Replacing the long-range repulsion in a 10-dot piece of the triangular lattice by a short-range lower bound

The dots, with one orbital each, lie on a triangular grid:

   1   2       3
 4   5   6   7   8
   9          10

The 15 nearest-neighbour bonds are 1–2, 4–5–6–7–8, 1–4, 1–5, 2–5, 2–6, 3–7, 3–8, 4–9, 5–9, 7–10 and 8–10. The Hamiltonian is H = −t Σ hᵢⱼ + U Σ nᵢ↑nᵢ↓ + Σ Vᵢⱼnᵢnⱼ, where hᵢⱼ = Σσ (c†ᵢσ cⱼσ + h.c.) hops along a bond. Here t = 1 and U = 8, so energies are in units of t. The last sum has each pair of dots once. At r spacings apart, Vᵢⱼ is 2/r rounded to 0.01.

E₀ is the lowest energy of this finite extended Hubbard model with three electrons. How much of the repulsion can a short-range model keep, while staying below it as an operator?

Bounds are rounded outwards (lower ones down, upper ones up), and the uniform repulsion W is rounded down. Errors come from the printed numbers.

Up to one-body terms the repulsion is ½Σᵢⱼ Vᵢⱼnᵢnⱼ, with Vᵢᵢ = U. Some of its rows are:
dot 1: 8.00, 2.00, 0.67, 2.00, 2.00, 1.15, 0.76, 0.55, 1.15, 0.58
dot 2: 2.00, 8.00, 1.00, 1.15, 2.00, 2.00, 1.15, 0.76, 1.00, 0.76
dot 3: 0.67, 1.00, 8.00, 0.55, 0.76, 1.15, 2.00, 2.00, 0.58, 1.15
dot 4: 2.00, 1.15, 0.55, 8.00, 2.00, 1.00, 0.67, 0.50, 2.00, 0.55
dot 5: 2.00, 2.00, 0.76, 2.00, 8.00, 2.00, 1.00, 0.67, 2.00, 0.76
dot 6: 1.15, 2.00, 1.15, 1.00, 2.00, 8.00, 2.00, 1.00, 1.15, 1.15
dot 7: 0.76, 1.15, 2.00, 0.67, 1.00, 2.00, 8.00, 2.00, 0.76, 2.00
dot 8: 0.55, 0.76, 2.00, 0.50, 0.67, 1.00, 2.00, 8.00, 0.55, 2.00

Put xᵢ = nᵢ − ρᵢ, with ρ = (0.35, 0.32, 0.19, 0.38, 0.46, 0.21, 0.28, 0.35, 0.26, 0.2) rounded from the density of H's numerical ground state, so that Σxᵢ = 0; all eigenvalues below are on such neutral vectors. If V − W is positive semidefinite on them, dropping ½x·(V − W)x can only lower the energy. This is Onsager's argument, and it leaves the repulsion W and a one-body potential. The simpler model's ground state, tried in the full H, also gives an upper bound. A uniform on-site W can be as large as V's least eigenvalue, 5.293, whose charge pattern is (0.31, −0.28, 0.16, −0.10, −0.40, 0.56, −0.53, 0.03, 0.13, 0.12). With W = 5.29, the dropped term's mean in H's numerical ground state is spread over V's eigenvectors as follows.

eigenvalue v | ⟨x²⟩ along it | ½(v − 5.29)⟨x²⟩
5.293 | 0.2737 | 0.0004
5.513 | 0.2989 | 0.033
5.564 | 0.3180 | 0.044
5.734 | 0.3050 | 0.068
6.059 | 0.2890 | 0.111
6.795 | 0.2034 | 0.153
7.061 | 0.2272 | 0.201
7.793 | 0.1957 | 0.245
11.128 | 0.0332 | 0.097

A small semidefinite program then chooses, for each of two ranges, a W that is positive semidefinite on neutral vectors and makes that mean nearly least, and V − W ⪰ 0 is checked exactly after rounding. The table has each entry where some W isn't 0.

dot or pair | V | W on-site | W up to one bond
1 | 8.00 | 5.01 | 6.64
2 | 8.00 | 5.67 | 6.56
3 | 8.00 | 5.25 | 6.69
4 | 8.00 | 5.67 | 6.81
5 | 8.00 | 5.52 | 7.01
6 | 8.00 | 4.88 | 6.53
7 | 8.00 | 5.37 | 5.86
8 | 8.00 | 5.78 | 7.14
9 | 8.00 | 5.62 | 6.87
10 | 8.00 | 5.52 | 6.69
1–2 | 2.00 | 0 | 0.72
1–4 | 2.00 | 0 | 0.77
1–5 | 2.00 | 0 | 0.92
2–5 | 2.00 | 0 | 0.90
2–6 | 2.00 | 0 | 0.80
3–7 | 2.00 | 0 | 0.36
3–8 | 2.00 | 0 | 1.00
4–5 | 2.00 | 0 | 1.01
4–9 | 2.00 | 0 | 0.96
5–6 | 2.00 | 0 | 0.87
5–9 | 2.00 | 0 | 1.02
6–7 | 2.00 | 0 | 0.56
7–8 | 2.00 | 0 | 0.61
7–10 | 2.00 | 0 | 0.41
8–10 | 2.00 | 0 | 0.95

Each interacting model's energy is certified by Cholesky factorization in every spin sector, in about 0.03 s. The best determinant found gives −4.652, which is 0.493 above the last row's upper bound. Errors are measured from that bound, as shares of this correlation energy.

W | largest eigenvalue of V − W | dropped term's mean in H's state | Σ⟨nᵢ↑nᵢ↓⟩ in the simpler model | E₀ ≥ | E₀ ≤ | lower bound's error
none (Hartree) | 11.13 | 6.623 | 0.24 | −12.879 | −3.444 | 1569%
uniform on-site | 5.84 | 0.952 | 0.08 | −6.270 | −4.690 | 228%
on-site | 5.64 | 0.783 | 0.07 | −6.094 | −4.734 | 192%
up to one bond | 2.45 | 0.142 | 0.06 | −5.299 | −5.128 | 31%
all of V | 0.00 | 0.000 | 0.06 | −5.146 | −5.145 | –

Cutting V off in the fluctuations x, while keeping the one-body potential, isn't safe. Taking U alone or U and the bonds' Vᵢⱼ as W leaves least eigenvalues of −2.71 and −2.78 in V − W, and gives energies of about −3.253 and −4.967, both above E₀.